Bounds on the spin states of ions of spin 1/2 and 1 joined by a ligand at 80°

The cluster has five orbitals and seven electrons, with model parameters in eV:
- ion A: orbital d₁ at ε = −1; U = 3
- ligand L: orbitals x and y at ε = −6; U = 4, J = 1.2
- ion B: orbitals d₁ and d₂ at ε = −3; U = 3, J = 0.5
Each atom has Σ εᵢnᵢ + U Σ nᵢ↑nᵢ↓, plus Kanamori's (U − 5J/2)nᵢnⱼ − 2J Sᵢ·Sⱼ + J(c†ᵢ↑c†ᵢ↓cⱼ↓cⱼ↑ + h.c.) for each pair of its orbitals. The hopping −t Σσ (c†ᵢσ cⱼσ + h.c.) has t = 0.96 for A(d₁)–L(x); t = −0.96 for B(d₁)–L(x); t = 1.15 for A(d₁)–L(y) and B(d₁)–L(y).

E(S) is this finite model's lowest energy with total spin S, measured from −17.5 eV, the rounded minimum without hopping. Which spin is lowest, and how much of the Hilbert space does a proof need?

Bounds are rounded outwards (lower ones down, upper ones up, after a tiny safety margin that can shift even round values). Differences and percentages come from the printed numbers.

Write n(s) for an atom with n electrons and spin s. The atomic multiplets used below are
- A: 0(0) at 0; 1(1/2) at −1; 2(0) at 1
- L: 2(1) at −11.6; 2(0) at −9.2 and −6.8; 3(1/2) at −12; 4(0) at −12
- B: 1(1/2) at −3; 2(1) at −4.5; 2(0) at −3.5; 3(1/2) at −2.5

Sort the states of spin S into classes by the multiplet on each atom. If a state's parts have lengths xₖ, then ⟨H⟩ ≥ Σ fₖxₖ² − 2Σ τₖₗxₖxₗ, where fₖ is class k's atomic energy and τₖₗ, for l < k, is the norm of the hopping between two classes. So this comparison matrix's lowest eigenvalue bounds E(S) from below. H also conserves the parity of the electron count in each of {A(d₁), L(x), L(y), B(d₁)} and B(d₂), so each parity sector can have its own matrix, and E(S) is at least the least of their bounds. Numerically a lowest state lies in (even, odd) for S = 1/2 and 3/2. There the matrix has 10 classes for S = 1/2 and four classes for S = 3/2.

class | A L B | f | τ to earlier rows, S = 1/2 | τ to earlier rows, S = 3/2 | x² at the bound, S = 3/2 | true weight
1 | 1(1/2) 4(0) 2(1) | 0 | – | – | 0.614 | 0.616
2 | 1(1/2) 4(0) 2(0) | 1 | – | no such state | – | –
3 | 1(1/2) 3(1/2) 3(1/2) | 2 | 1.50 to 1, 1.50 to 2 | 1.50 to 1 | 0.172 | 0.171
4 | 2(0) 3(1/2) 2(1) | 2 | 1.50 to 1 | 1.50 to 1 | 0.171 | 0.171
5 | 0(0) 4(0) 3(1/2) | 3 | 2.12 to 3 | no such state | – | –
6 | 2(0) 3(1/2) 2(0) | 3 | 1.50 to 2 | no such state | – | –
7 | 2(0) 4(0) 1(1/2) | 3.5 | 1.83 to 4, 1.06 to 6 | no such state | – | –
8 | 2(0) 2(1) 3(1/2) | 4.4 | 1.50 to 3, 0.749 to 4, 1.30 to 6 | 1.50 to 3, 1.50 to 4 | 0.043 | 0.042
9 | 2(0) 2(0) 3(1/2) | 6.8 | 1.50 to 3, 1.30 to 4, 0.749 to 6 | no such state | – | –
10 | 2(0) 2(0) 3(1/2) | 9.2 | 1.50 to 3, 1.30 to 4, 0.749 to 6 | no such state | – | –

With their entries unrounded, the matrices' lowest eigenvalues are at least −2.4797 and −1.5839. Next, keep all states below a cut in f. Alone they give an upper bound. Keeping their coupling to the rest, whose own block is replaced by floors from its comparison matrix, gives a lower bound. For S = 3/2 the cuts keep 1, 7, 10 and 10 of 10 states. The last row is a verified diagonalization, and the others took 0.1 s in all.

method | E(1/2) | E(3/2)
classes by charge alone | ≥ −2.857 | ≥ −1.639
classes by multiplet | ≥ −3.097 | ≥ −1.639
classes by multiplet and parity | ≥ −2.480 | ≥ −1.584
cut at 1 eV | [−2.480, 0.001] | [−1.584, 0.001]
cut at 3 eV | [−2.019, −1.342] | [−1.578, −1.342]
cut at 6 eV | [−1.545, −1.427] | [−1.578, −1.577]
cut at 10 eV | [−1.545, −1.544] | [−1.578, −1.577]
all states | [−1.5449, −1.5448] | [−1.5774, −1.5773]

For S = 3/2 the multiplet bound in the sector shown misses the last row's upper end by 0.0066 eV, or 0.42% of |E(3/2)|, which measures the gain from hopping. Making the true state's couplings between classes all negative changes nothing, so the slack comes from its parts not attaining the norms and floors. Finer classes needn't help: for S = 1/2, splitting the charge classes by multiplet lowers the bound. The ground state is a quartet, and the doublet is 32.4 to 32.6 meV higher. Given its upper bound, the rows down to the cut at 6 eV already exclude the other spin shown. Comparing the bounds by multiplet and parity with each other would wrongly favour S = 1/2.

With every hopping scaled, the bound by multiplet and parity and a numerical eigenvector give these brackets.

factor | E(1/2) | E(3/2) | width/|E(3/2)|
0.25 | [−0.148, −0.134] | [−0.13529, −0.13517] | 0.089%
0.5 | [−0.647, −0.487] | [−0.4952, −0.4939] | 0.26%
1.5 | [−5.071, −3.251] | [−2.886, −2.872] | 0.49%
2 | [−7.894, −5.254] | [−4.273, −4.252] | 0.49%